Rabi-coupled bosons on the ladder with unequal legs at filling 1

Each site of the infinite ladder with unequal legs (one leg of A sites and one of B sites) holds any number of bosons a and b, with n = n_a + n_b. An A site (1/2 of all) has 2 AA bonds and 1 rung bond, and a B site has 2 BB bonds and 1 rung bond.
H = −Σ_AA K_ij − Σ_BB K_ij − 3 Σ_rung K_ij + Σ u_i, with K_ij = a_i†a_j + b_i†b_j + h.c. and u = 2n_a(n_a − 1) + 2n_b(n_b − 1) − 4(a†b + b†a), to which B sites add 4n.
Bound e, the lowest energy per site at mean density ⟨n⟩ = 1.

Bounds and percentage ranges are rounded outwards (lower ends down, upper ends up). Gaps and other percentages come from the printed numbers.

Anderson's bound writes H as a sum of overlapping cluster Hamiltonians h, each at least its lowest level. A chemical potential handles the density: replacing u by v = u + 5.5n shifts e by 5.5. Each h conserves N = Σ n, so small N can be diagonalized (levels at or near the minimum are rounded down, to certified floors). For the tail of large N, h is bounded by a sum of one-site floors, since ±K_ij ≤ n_i + n_j, and minimizing over the composition, with a†b + b†a ≤ n, gives u ≥ n² − 6n before the shift on B.
An AA bond has h = −K₁₂ + 0.2(v₁ + v₂). On |b, b⟩, |a, b⟩, |a, a⟩, |b², 0⟩, |ab, 0⟩, |a², 0⟩ (symmetrized) it is [2.2, −0.8√2, 0, −2, 0, 0; −0.8√2, 2.2, −0.8√2, 0, −2, 0; 0, −0.8√2, 2.2, 0, 0, −2; −2, 0, 0, 3, −0.8√2, 0; 0, −2, 0, −0.8√2, 2.2, −0.8√2; 0, 0, −2, 0, −0.8√2, 3]. For N = 0…8 the lowest levels are 0, −0.7, −1.226, −1.571, −1.7331, −1.708, −1.494, −1.09, −0.494. For whole n the floor is 0.2n² − 1.1n ≥ 0.7n − 4 on each end, so h ≥ 0.7N − 8, which is at least −1.7 from N = 9 on.
A BB bond has h = −K₁₂ + 0.2(v₁ + v₂). For N = 0…2 the lowest levels are 0, 0.1, 0.374. For whole n the floor is 0.2n² − 0.3n ≥ 0.3n − 0.4 on each end, so h ≥ 0.3N − 0.8, which is at least 0.1 from N = 3 on.
A rung bond, from A to B, has h = −3K₁₂ + 0.6v₁ + 0.6v₂. For N = 0…6 the lowest levels are 0, −1.131, −1.6705, −1.623, −0.994, 0.216, 2.005. For whole n the floor is 0.6n² − 3.3n ≥ 2n − 11.6 on A and 0.6n² − 0.9n ≥ 2n − 3.4 on B, so h ≥ 2N − 15, which is at least −1 from N = 7 on.
So e ≥ −5.5 + 1/2 × (−1.7331) + 1/2 × 0 + 1/2 × (−1.6705) ≥ −7.202.

Trial states bound e from above. The best Gutzwiller product of one-site states that was found has probabilities P(0), P(1), … ≈ 0.169, 0.398, 0.305, 0.106, 0.020, 0.002, <0.001, … with |⟨a⟩| = 0.83 and |⟨b⟩| = 0.83 on A, and 0.537, 0.358, 0.092, 0.012, 0.001, <0.001, … with |⟨a⟩| = 0.54 and |⟨b⟩| = 0.54 on B. From its unrounded amplitudes, on-site energy −2.017 and hopping −4.602 give e ≤ −6.619. Products of clusters of 2 sites, holding all the rung bonds, give −6.656. Matrix-product states of bond dimension 2, 4 and 8 give −6.689, −6.701 and −6.703.

In the table, a cluster's bonds first have equal weights within a class, each with its share of its ends. Then each u, n and bond gets its own weight. The chemical potential is optimized for every entry. Sectors up to the listed N (lower for a row's smaller clusters) are certified one by one, on symmetric states, which hold the lowest level by Perron–Frobenius. An asterisk means that the tail's floor is reached, so a higher N could do better. Gaps from the reweighted bounds to −6.703 are relative to T = 4.60, the size of the hopping energy in the matrix-product state.
clusters | sites | N ≤ | states in the largest sector | e ≥ (equal) | e ≥ (reweighted) | gap | seconds
bonds | 2, 2, 2 | 18 | 1330 | −7.202 | −6.943* | 5.2% | 2
pairs of adjacent bonds of one class + rung bonds | 3, 3, 2 | 22 | 40690 | −7.156 | −6.886* | 4.0% | 27
4-rings | 4 | 18 | 240460 | −6.820 | −6.820 | 2.5% | 41

At the optimum the 4-site cluster has N = 4. Thus −6.820 ≤ e ≤ −6.703, and the Gutzwiller bound is too high by 1.8% to 4.4% of T.

With the hopping scaled by s, using reweighted bonds:
s | e ≥ | Gutzwiller e ≤
1/4 | −3.663 (limited by the tail) | −3.501
1/2 | −4.679 (limited by the tail) | −4.424
3/4 | −5.798 (limited by the tail) | −5.489
5/4 | −8.120 (limited by the tail) | −7.784
3/2 | −9.320 (limited by the tail) | −8.970
2 | −11.753 (limited by the tail) | −11.381
As e is concave in s, the true hopping energy at s = 1 is at least (−11.753 + 6.703)/1 = −5.05 and at most (−6.703 + 3.663)/0.75 < −4.053.